Casimir inequalities for the spin-1 Heisenberg bond-alternating chain

Each cell n ∈ ℤ has spins aₙ and bₙ of length 1 (ħ = 1), and

H = Σₙ [4 aₙ·bₙ + bₙ·aₙ₊₁].

Bound the ground-state energy per cell, e, in exact rationals by adding angular momenta.

Bounds and percentage ranges are rounded outwards (lower ends down, upper ends up). The gap and percentages come from the printed bounds.

Averaged over n, let x = ⟨aₙ·bₙ⟩ and y = ⟨bₙ·aₙ₊₁⟩, so that e = 4x + y. A block here is two groups of spins, with one coupling inside each and one between them. The pairs in a group of total length A add up to [A(A + 1) − Σs(s + 1)]/2, and groups of lengths A ≥ B have a scalar product in [−B(A + 1), AB]. A block's lowest level is a linear inequality on the means, and a linear program combines these.

Single bonds give x ≥ −2 and y ≥ −2, so e ≥ −8 − 2 = −10.

Blocks of three spins:
- b₁·(a₁ + a₂) ≥ −1×(2 + 1), so x + y ≥ −3 (the last optimum had −4).
Then e = 3x + (x + y) ≥ −6 − 3 = −9. An optimal point is x = −2, y = −1. Such blocks of four, five or six gain nothing in x and y alone.

All two-group blocks of up to six among seven consecutive spins (ordered a₁, b₁, a₂, …), with 9 unknowns, stay at −9.

From above, take products of blocks in which two groups at full length are coupled to their least total spin. The projection theorem gives the moments, and a bond between blocks has their product. Periods of 1, 2, 3 and 4 cells were searched.
- Single spins, repeated every cell: point a₁ up and b₁ down. Then x = −1 and y = −1, so e ≤ −5.
- Pairs, repeated every cell: couple a₁ with b₁ to a singlet, so that ⟨a₁·b₁⟩ = −2. Then x = −2 and y = 0, so e ≤ −8.
- Up to five spins: nothing lower was found.

Numerically, locally translation-invariant density matrices on 7 spins certify e ≥ −8.1849 (0.7 s for the best cluster tried), and a matrix-product state of bond dimension 32 certifies e ≤ −8.1771 (0.6 s). The gap between the rational bounds −9 and −8 is 1.00, about 12% of |e| ≈ 8.1771. By the numerical bounds, the rational lower bound's own error is 81 to 83% of that gap.

The matrix-product state has x = −1.953 and y = −0.365 (uncertified). Its excess over −9 is the sum of each inequality's slack times its multiplier:

inequality | slack | multiplier | product
x ≥ −2 | 0.047 | 3 | 0.141
x + y ≥ −3 | 0.682 | 1 | 0.682

These products, from the rounded means, add up to 0.823.

With coupling J on the y bonds, e = 4x + Jy. The inequalities above give:

J | optimal x, y | e ≥
0 to 4 | −2, −1 | −8 − J
4 to 16 | −1, −2 | −4 − 2J